Positive operators on two qubits: is (A + B)² ≥ A²?

X, Y, Z are Pauli matrices, and a string is a product of them. Show that A and B are nonnegative, and decide whether (A + B)² ≥ A², as it would be for numbers.
  (a) A = 9 + 3X₁ + 2X₂ + 4X₁X₂; B = 7 + 3Z₁Z₂ − 4Y₁Y₂
  (b) A = 6 + 4X₁ + X₂ − X₁X₂; B = 3 − Z₁Z₂ − 2Y₁Y₂
  (c) A = 6 − X₁ − 4X₂ − X₁X₂; B = 4 + Z₁Z₂ + 3Y₁Y₂
  (d) A = 4 − 2X₁ + X₂ − X₁X₂; B = 5 + 4Z₁Z₂ + Y₁Y₂

(a) A sum Σ aP of mutually anticommuting strings squares to Σ a², so it is at least −√(Σ a²). Splitting the terms into such groups,
  3X₁ + 2X₂ + 4X₁X₂ ≥ −9 (term by term)
and A ≥ 0. Likewise
  3Z₁Z₂ − 4Y₁Y₂ ≥ −7 (term by term)
and B ≥ 0. If A and B commuted, that would settle it. But AB − BA = −34iY₁Z₂ − 36iZ₁Y₂.

Anticommuting pairs drop out of the symmetric product: AB + BA = 126 + 42X₁ + 28X₂ − 96Y₁Y₂ + 86Z₁Z₂ + 56X₁X₂, and B² = 74 + 24X₁X₂ + 42Z₁Z₂ − 56Y₁Y₂. The question is whether M = (A + B)² − A² = AB + BA + B² = 200 + 2H is nonnegative, where H = 21X₁ + 14X₂ − 76Y₁Y₂ + 64Z₁Z₂ + 40X₁X₂.

Take the state (unnormalized, with Z = 1 on ↑):
  |↑↑⟩ − 7|↑↓⟩ − 7|↓↑⟩ + |↓↓⟩ on sites 1 and 2, with ⟨X₁⟩ = ⟨X₂⟩ = −7/25, ⟨X₁X₂⟩ = 1, ⟨Y₁Y₂⟩ = 24/25, ⟨Z₁Z₂⟩ = −24/25
This gives ⟨H⟩ = 21·(−7/25) + 14·(−7/25) − 76·(24/25) + 64·(−24/25) + 40 = −521/5 = −104.2. Then ⟨M⟩ = 200 + 2·(−104.2) = −8.4, so the inequality is false. M's least eigenvalue (uncertified) is about −8.617.

(b) Grouping the terms,
  4X₁ + X₂ − X₁X₂ ≥ −6 (term by term)
and A ≥ 0. Likewise
  −Z₁Z₂ − 2Y₁Y₂ ≥ −3 (term by term)
and B ≥ 0. But AB − BA = 4iY₁Z₂ − 14iZ₁Y₂.

Now AB + BA = 36 + 24X₁ + 6X₂ − 26Y₁Y₂ − 16Z₁Z₂ − 6X₁X₂, and B² = 14 − 4X₁X₂ − 6Z₁Z₂ − 12Y₁Y₂. The question is whether M = AB + BA + B² = 50 + 2H is nonnegative, where H = 12X₁ + 3X₂ − 19Y₁Y₂ − 11Z₁Z₂ − 5X₁X₂.

Take the state:
  7|↑↑⟩ + |↑↓⟩ − |↓↑⟩ − 7|↓↓⟩ on sites 1 and 2, with ⟨X₁⟩ = −7/25, ⟨X₂⟩ = 7/25, ⟨X₁X₂⟩ = −1, ⟨Y₁Y₂⟩ = ⟨Z₁Z₂⟩ = 24/25
This gives ⟨H⟩ = 12·(−7/25) + 3·(7/25) − 19·(24/25) − 11·(24/25) − 5·(−1) = −26.32. Then ⟨M⟩ = 50 + 2·(−26.32) = −2.64, so the inequality is false. M's least eigenvalue is about −2.642.

(c) Grouping the terms,
  −X₁ − 4X₂ − X₁X₂ ≥ −6 (term by term)
and A ≥ 0. Likewise
  Z₁Z₂ + 3Y₁Y₂ ≥ −4 (term by term)
and B ≥ 0. But AB − BA = −22iY₁Z₂ + 2iZ₁Y₂.

Now AB + BA = 48 − 8X₁ − 32X₂ + 38Y₁Y₂ + 18Z₁Z₂ − 8X₁X₂, and B² = 26 − 6X₁X₂ + 8Z₁Z₂ + 24Y₁Y₂. The question is whether M = AB + BA + B² = 74 + 2H is nonnegative, where H = −4X₁ − 16X₂ + 31Y₁Y₂ + 13Z₁Z₂ − 7X₁X₂.

Take the state:
  |↑↑⟩ + 7|↑↓⟩ − 7|↓↑⟩ − |↓↓⟩ on sites 1 and 2, with ⟨X₁⟩ = −7/25, ⟨X₂⟩ = 7/25, ⟨X₁X₂⟩ = −1, ⟨Y₁Y₂⟩ = ⟨Z₁Z₂⟩ = −24/25
This gives ⟨H⟩ = −4·(−7/25) − 16·(7/25) + 31·(−24/25) + 13·(−24/25) − 7·(−1) = −193/5 = −38.6. Then ⟨M⟩ = 74 + 2·(−38.6) = −3.2, so the inequality is false. M's least eigenvalue is about −3.214.

(d) Grouping the terms,
  −2X₁ + X₂ − X₁X₂ ≥ −4 (term by term)
and A ≥ 0. Likewise
  4Z₁Z₂ + Y₁Y₂ ≥ −5 (term by term)
and B ≥ 0. But AB − BA = 18iY₁Z₂ − 12iZ₁Y₂.

Now AB + BA = 40 − 20X₁ + 10X₂ + 16Y₁Y₂ + 34Z₁Z₂ − 10X₁X₂, and B² = 42 − 8X₁X₂ + 40Z₁Z₂ + 10Y₁Y₂. The question is whether M = AB + BA + B² = 82 + 2H is nonnegative, where H = −10X₁ + 5X₂ + 13Y₁Y₂ + 37Z₁Z₂ − 9X₁X₂.

Take the state:
  |↑↑⟩ − 7|↑↓⟩ + 7|↓↑⟩ − |↓↓⟩ on sites 1 and 2, with ⟨X₁⟩ = 7/25, ⟨X₂⟩ = −7/25, ⟨X₁X₂⟩ = −1, ⟨Y₁Y₂⟩ = ⟨Z₁Z₂⟩ = −24/25
This gives ⟨H⟩ = −10·(7/25) + 5·(−7/25) + 13·(−24/25) + 37·(−24/25) − 9·(−1) = −216/5 = −43.2. Then ⟨M⟩ = 82 + 2·(−43.2) = −4.4, so the inequality is false. M's least eigenvalue is about −4.403.